Gap at charge neutrality of a Dirac cone in an oblique superlattice with plane group p2

In the infinite plane, H = σ·p + U + mσz with p = −i∇ and

U = −0.3 C₁
m = 0.1 + 0.2 C₂
C₁ = cos x
C₂ = cos(x − y)

The coordinates are the phases of the reciprocal basis vectors b₁ and b₂, the second anticlockwise of the first, and energies are in units of ħ|b₁| times the cone's velocity. Reciprocal vectors G = (h, j) have integer entries, and |G|² = h² + 0.5hj + 2j². Number the bands in order as …, −1, 1, …, continuing from the bare cones. Bound Δ = min E₁(k) − max E₋₁(k). Γ is the point k = 0.

Bounds, including those on ‖W‖ and |k| below, are rounded outwards (lower ones down, upper ones up). Percentages and bounds on Δ come from the printed numbers.

Term-by-term estimates bound the two entries of W = U + mσz: −0.4 ≤ 0.1 − 0.3 C₁ + 0.2 C₂ ≤ 0.6 and −0.6 ≤ −0.1 − 0.3 C₁ − 0.2 C₂ ≤ 0.4. So ‖W‖ ≤ 0.6.

H has no lowest level, so a truncated matrix A gives no bound by itself. In the window |E| < 0.73, and for |k| ≤ 0.804, an omitted wave keeps a margin d = |G| − 0.804 − 0.6 − 0.73. If every d is positive, the omitted block of H − E has an inverse between ±1/d, even while W is being switched on. So by the Schur complement, with N states kept, bands −1 and 1 lie between levels N/2 and N/2 + 1 of A − R and the same levels of A + R, where R = Σ W|p⟩⟨p|W/d over the omitted states. A bound counts only if it falls inside the window. Where a coarse search puts the edges:

states | least d | E₋₁ at (0, 0), in A | certified | E₁ at (0, 0), in A | certified
22 | (√5 − 0.804) − 1.33 ≈ 0.10 | −0.0897 | [−0.0933, −0.0857] | 0.0897 | [0.0857, 0.0933]
46 | (√10 − 0.804) − 1.33 ≈ 1.03 | −0.08973 | [−0.08981, −0.08965] | 0.08973 | [0.08965, 0.08981]

The lattice's symmetries, with the spin turned to match, leave 1/2 of the zone, a polygon with corners (4/31, −16/31), (−4/31, 16/31), (19/31, −14/31), (12/31, 14/31) and (12/31, −17/31).

k | bare cones | E₋₁ | E₁
(0, 0) | 0, 0 | [−0.090, −0.089] | [0.089, 0.090]
(1/2, 0) | −0.50, 0.50 | [−0.479, −0.478] | [0.478, 0.479]
(0, 1/2) | −0.71, 0.71 | [−0.611, −0.609] | [0.609, 0.611]
(1/2, −1/2) | −0.79, 0.79 | [−0.630, −0.621] | [0.621, 0.630]
(4/31, −16/31) | −0.72, 0.72 | [−0.616, −0.613] | [0.613, 0.616]
(19/31, −14/31) | −0.80, 0.80 | [−0.630, −0.623] | [0.623, 0.630]

A is affine in k. On a triangle, the top Ritz value of A + R in the centre's states up to band −1 is convex, and so greatest at a corner. Six triangles give E₋₁ ≤ −0.030:

corners | top Ritz value there
(−2/31, 8/31), (−4/31, 16/31), (6/31, 7/31) | −0.328, −0.597, −0.334
(0, 0), (−2/31, 8/31), (6/31, 7/31) | −0.030, −0.309, −0.360
(4/31, −16/31), (0, 0), (12/31, 14/31) | −0.083, −0.042, −0.262
(4/31, −16/31), (19/31, −14/31), (12/31, −17/31) | −0.580, −0.584, −0.621
(4/31, −16/31), (19/31, −14/31), (12/31, 14/31) | −0.333, −0.543, −0.040
(6/31, 7/31), (−4/31, 16/31), (12/31, 14/31) | −0.364, −0.563, −0.595

For E₁, add to A − R a large multiple of the projector on the centre's states up to band −1. By its rank, the least eigenvalue is still at most the level that bounds E₁. That is concave, and so least at a corner. Six triangles give E₁ ≥ 0.030:

corners | least eigenvalue there
(−2/31, 8/31), (−4/31, 16/31), (6/31, 7/31) | 0.328, 0.597, 0.333
(0, 0), (−2/31, 8/31), (6/31, 7/31) | 0.030, 0.309, 0.360
(4/31, −16/31), (0, 0), (12/31, 14/31) | 0.076, 0.042, 0.257
(4/31, −16/31), (19/31, −14/31), (12/31, −17/31) | 0.579, 0.584, 0.621
(4/31, −16/31), (19/31, −14/31), (12/31, 14/31) | 0.329, 0.541, 0.033
(6/31, 7/31), (−4/31, 16/31), (12/31, 14/31) | 0.364, 0.562, 0.595

Conversely, E₋₁ ≥ −0.08981 at Γ and E₁ ≤ 0.08981 there too, so Δ ≤ 0.17962. The slack is the distance to that, as a share of its size. Now bisect the worst cell repeatedly, each half keeping its parent's bound if that is better.

triangles | max E₋₁ ≤ | min E₁ ≥ | Δ ≥ | slack | time
6 + 6 | −0.030 | 0.030 | 0.060 | 67% | 0.1 s
24 + 24 | −0.072 | 0.072 | 0.144 | 20% | 0.6 s
100 + 100 | −0.08965 | 0.08965 | 0.17930 | 0.18% | 2.7 s

So 0.17930 ≤ Δ ≤ 0.17962. Discarding the cells whose bounds rule them out puts the maximum within 0.013 of Γ and the minimum within 0.013 of Γ, up to symmetry.